A wire network of six cells at flux 2/5 per square

· 1 2 3
4 5 6 ·
4 5 6 ·

Equal digits mark the unit squares of one cell, and thin wires follow the cells' outlines. With f = 2/5 flux quanta per square, bound the lowest eigenvalue λ of (−i d/ds − a)², where a is the vector potential along a wire and junctions are Kirchhoff. In a superconductor, λ sets the Little–Parks shift of Tc.

Bounds are rounded outwards (lower ones down, upper ones up). Percentages come from the printed bounds.

From the picture's lower left corner, the junctions are at A(2, 3), B(3, 3), C(1, 2), D(2, 2), E(3, 2), F(1, 0), G(2, 0). A ring of length P whose flux is δ from an integer costs at least (2πδ/P)². Share out each wire's kinetic energy among rings:

cells enclosed | wires | P | flux | level | share | share×level ≥
1 | AC AD CD | 4 | 2/5 | π²/25 | 1/6 | 0.0657
2 | AB AD BE DE | 4 | 2/5 | π²/25 | 1/6 | 0.0657
3 | BE BE′ | 4 | 2/5 | π²/25 | 1/6 | 0.0657
4 | CF CF′ | 6 | 4/5 | π²/225 | 1/2 | 0.0219
4, 5 | CD CF′ DG FG | 8 | 8/5 | π²/100 | 1/2 | 0.0493
5, 6 | CD CF DE EG FG | 8 | 8/5 | π²/100 | 1/3 | 0.0328
2, 3, 6 | AB AD BE′ DG EG | 10 | 8/5 | 4π²/625 | 1/2 | 0.0315
1, 2, 5, 6 | AB AC BE CF EG FG | 10 | 12/5 | 4π²/625 | 1/6 | 0.0105

No wire's shares may exceed 1 in all, and each wire collects share×level from every ring through it. The phase θ is for later.

wire | cells beside it | ℓ | θ = 2πf∫x dy | share used | cost per probability
AB | 2 | 1 | 0 | 5/6 | 0.0657 + 0.0315 + 0.0105 = 0.1077
AC | 1 | 2 | −4π/5 | 1/3 | 0.0657 + 0.0105 = 0.0762
AD | 1, 2 | 1 | −8π/5 | 5/6 | 0.0657 + 0.0657 + 0.0315 = 0.1629
BE | 2, 3 | 1 | −12π/5 | 1/2 | 0.0657 + 0.0657 + 0.0105 = 0.1419
BE′ | 3 | 3 | −16π/5 | 2/3 | 0.0657 + 0.0315 = 0.0972
CD | 1, 5 | 1 | 0 | 1 | 0.0657 + 0.0493 + 0.0328 = 0.1478
CF | 4, 5 | 2 | −8π/5 | 1 | 0.0219 + 0.0328 + 0.0105 = 0.0652
CF′ | 4 | 4 | 0 | 1 | 0.0219 + 0.0493 = 0.0712
DE | 2, 6 | 1 | 0 | 1/2 | 0.0657 + 0.0328 = 0.0985
DG | 5, 6 | 2 | −16π/5 | 1 | 0.0493 + 0.0315 = 0.0808
EG | 6 | 3 | −24π/5 | 1 | 0.0328 + 0.0315 + 0.0105 = 0.0748
FG | 5 | 1 | 0 | 1 | 0.0493 + 0.0328 + 0.0105 = 0.0926

The cheapest wire bounds the whole, so λ ≥ 0.0652, set by CF. From above, London's trial state has constant modulus. If its phase winds (0, 1, 0, 1, 1, 1) times around the cells, its loop currents 2πj obey Kirchhoff's equations, with lengths as resistances and winding − flux as the source:

4j₁ − j₂ − j₅ = −2/5
−j₁ + 4j₂ − j₃ − j₆ = 1 − 2/5
−j₂ + 4j₃ = −2/5
6j₄ − 2j₅ = 1 − 4/5
−j₁ − 2j₄ + 6j₅ − 2j₆ = 1 − 4/5
−j₂ − 2j₅ + 6j₆ = 1 − 4/5

Thus j ≈ (−0.04645, 0.14254, −0.06437, 0.05722, 0.07166, 0.08098), and Σj×(right side) ≈ 0.17182. Times 4π², over the total length 22, this gives λ ≤ 0.3084. The windings (0, 0, 1, 1, 1, 1) give the next-lowest value, 0.3244.

Solving on each wire gives an exact count. The levels below k² number Σ⌊kℓ/π⌋ plus the negative pivots of the Hermitian matrix with diagonal Σ cot kℓ and off-diagonals −Σexp(iθ)/sin kℓ.

Here every kℓ is below π, so only the pivots count.

k | pivots, A to G | count
0.4002 | 5.70, 3.96, 3.83, 5.56, 3.85, 2.08, 0.0015 | 0
0.4003 | 5.70, 3.96, 3.83, 5.56, 3.84, 2.07, −0.00097 | 1

The count gives 0.160160 ≤ λ ≤ 0.160241. The rings reach 41% of that upper bound, and London's exceeds it by 92%.

The three methods at this and other fields:

flux f | rings' bound, best shares | λ | London's bound | windings
1/20 | 0.0161 | 0.0282 to 0.0283 | 0.0286 | (0, 0, 0, 0, 0, 0)
1/10 | 0.0486 | 0.103 to 0.104 | 0.115 | (0, 0, 0, 0, 0, 0)
1/5 | 0.0995 | 0.206 to 0.207 | 0.224 | (0, 0, 0, 0, 1, 0)
3/10 | 0.112 | 0.228 to 0.229 | 0.331 | (0, 0, 0, 0, 1, 1)
2/5 | 0.0680 | 0.160160 to 0.160241 | 0.309 | (0, 1, 0, 1, 1, 1)
1/2 | 0.0515 | 0.101 to 0.102 | 0.261 | (0, 1, 0, 1, 1, 1)